The mixture A₅B₅C₄ in a one-dimensional trap, with contact forces

Five bosons A of mass 1, five bosons B of mass 1 and four bosons C of mass 4 move in ℝ, each with p²/2m + ½mx² (ħ = ω = 1). A pair at distance r has V = −0.25δ(r) for AA, V = −δ(r) for AB, V = −0.25δ(r) for AC, V = 0.5δ(r) for BB, V = δ(r) for BC and V = −0.5δ(r) for CC. E is the ground-state energy.

Bounds, including those on the pairs' levels, are rounded outwards (lower ones down, upper ones up). The gap and percentages come from the printed numbers.

The total mass is 5 + 5 + 16 = 26. Post's identity makes H − 1/2 a sum of pair terms ½wp² + ½kr² + V, with k = mm′/26 and w = (m + m′)²/(26mm′). For gδ(r) the lowest level is η√(wk), where 2Γ(¾ − η/2)/Γ(¼ − η/2) = −γ and γ = g/(w³k)^¼.
pair | number | k | w | √(wk) | γ | η | level ≥
AA | 10 | 1/26 | 2/13 | 0.07692 | −2.2981 | −2.5957 | −0.1997
AB | 25 | 1/26 | 2/13 | 0.076923 | −9.192388 | −42.24704 | −3.2498
AC | 20 | 2/13 | 25/104 | 0.1923 | −1.16276 | −0.5444 | −0.1047
BB | 10 | 1/26 | 2/13 | 0.07692 | 4.5962 | 1.2807 | 0.0985
BC | 20 | 2/13 | 25/104 | 0.1923 | 4.651 | 1.2829 | 0.2467
CC | 6 | 8/13 | 2/13 | 0.3077 | −2.2981 | −2.5957 | −0.7987
So E ≥ 0.5 − 10 × 0.1997 − 25 × 3.2498 − 20 × 0.1047 + 10 × 0.0985 + 20 × 0.2467 − 6 × 0.7987 = −83.7092.

The internal kinetic energy of A₅, B₅ and C₄ can be reshared, since any normalized mix of pᵢ − P/N, pⱼ − P′/N′ and two species' relative momentum is conjugate to r, with P and P′ their total momenta. A share s from N bosons of total mass M gives like pairs w = 4s/M, and n unlike pairs √w = Σ√(s(N − 1)²/Mn) + √((M + M′)²/26MM′n). A gives 0.164 (was 5/26) to AA, 0.66 (was 5/26) to AB and 0.176 (was 8/13) to AC; B gives 0.96 (was 5/26) to AB, 0.01 (was 5/26) to BB and 0.03 (was 8/13) to BC; C gives 0.22 (was 5/26) to AC, 0.026 (was 5/26) to BC and 0.754 (was 8/13) to CC (0.23 s to optimize).
pair | w, rounded down | √(wk) | γ | η | level ≥
AA | 0.164 × 4/5 ≥ 0.13120 | 0.07104 | −2.5896 | −3.3170 | −0.2357
AB | [√(0.66 × 16/125) + √(0.96 × 16/125) + √(2/325)]² ≥ 0.51788 | 0.14113 | −3.698891 | −6.82279 | −0.9630
AC | [√(0.176 × 4/25) + √(0.22 × 9/320) + √(441/41600)]² ≥ 0.12210 | 0.13706 | −1.932554 | −1.80621 | −0.2476
BB | 0.01 × 4/5 ≥ 0.0080000 | 0.01754 | 42.21 | 1.4735 | 0.0258
BC | [√(0.03 × 4/25) + √(0.026 × 9/320) + √(441/41600)]² ≥ 0.039714 | 0.07817 | 17.95 | 1.4385 | 0.1124
CC | 0.754 × 1/4 ≥ 0.18850 | 0.3406 | −1.9733 | −1.8880 | −0.6431
Now E ≥ 0.5 − 10 × 0.2357 − 25 × 0.9630 − 20 × 0.2476 + 10 × 0.0258 + 20 × 0.1124 − 6 × 0.6431 = −32.2366.

From above take exp(−½Σar²), with a = 0.34 for AA, 0.56 for AB, 0.066 for AC, 0.087 for BB, −0.03 for BC and 2.9 for CC. A pair has ⟨r²⟩ = (1/2)R and ⟨δ⟩ = 1/√(πR), where R is its resistance in a network of conductances a. Modes within A have stiffness 5 × 0.34 + 5 × 0.56 + 4 × 0.066 = 4.764, within B have stiffness 5 × 0.56 + 5 × 0.087 − 4 × 0.03 = 3.115 and within C have stiffness 5 × 0.066 − 5 × 0.03 + 4 × 2.9 = 11.78. Energies are rounded up.
pair | R | (1/4)a(1/m + 1/m′) | (1/4)kR | ⟨V⟩ | all such pairs
AA | 2/4.764 ≈ 0.4198 | 0.1700 | 0.0041 | −0.2176 | −0.4350
AB | (4/5)/4.764 + (4/5)/3.115 + 1/12.90 ≈ 0.5023 | 0.2800 | 0.0049 | −0.7960 | −12.7775
AC | (4/5)/4.764 + (3/4)/11.78 + 1/0.6931 ≈ 1.674 | 0.0207 | 0.0644 | −0.1090 | −0.4780
BB | 2/3.115 ≈ 0.6421 | 0.0435 | 0.0062 | 0.3521 | 4.0180
BC | (4/5)/3.115 + (3/4)/11.78 + 1/0.6063 ≈ 1.970 | −0.0093 | 0.0758 | 0.4020 | 9.3700
CC | 2/11.78 ≈ 0.16978 | 0.3625 | 0.0262 | −0.6846 | −1.7754
With the centre of mass, E ≤ −1.5779.

So −32.2366 ≤ E ≤ −1.5779. The gap 30.6587 is 77% of the trial state's Σ|⟨V⟩| = 39.9, and resharing closed 63% of Post's. Gaussians of the unrounded widths overshoot the reshared levels by totals of 1.0033 for AA, 10.7418 for AB, 4.4246 for AC, 3.3561 for BB, 7.4088 for BC and 1.5736 for CC, leaving 2.1505 for the trial state's extra kinetic energy and rounding. Attraction wins, as E is below the free 7. Without the trap this state has internal energy −5.264 or less, so some of the atoms bind by themselves.

Changing only AB gives:
V for AB | A's share to AB | Post | reshared | upper
δ(r) | 0.075 | 0.193 | 1.519 | 14.968
−0.5δ(r) | 0.412 | −22.755 | −12.235 | 4.434
−2δ(r) | 0.85 | −327.465 | −98.873 | −33.044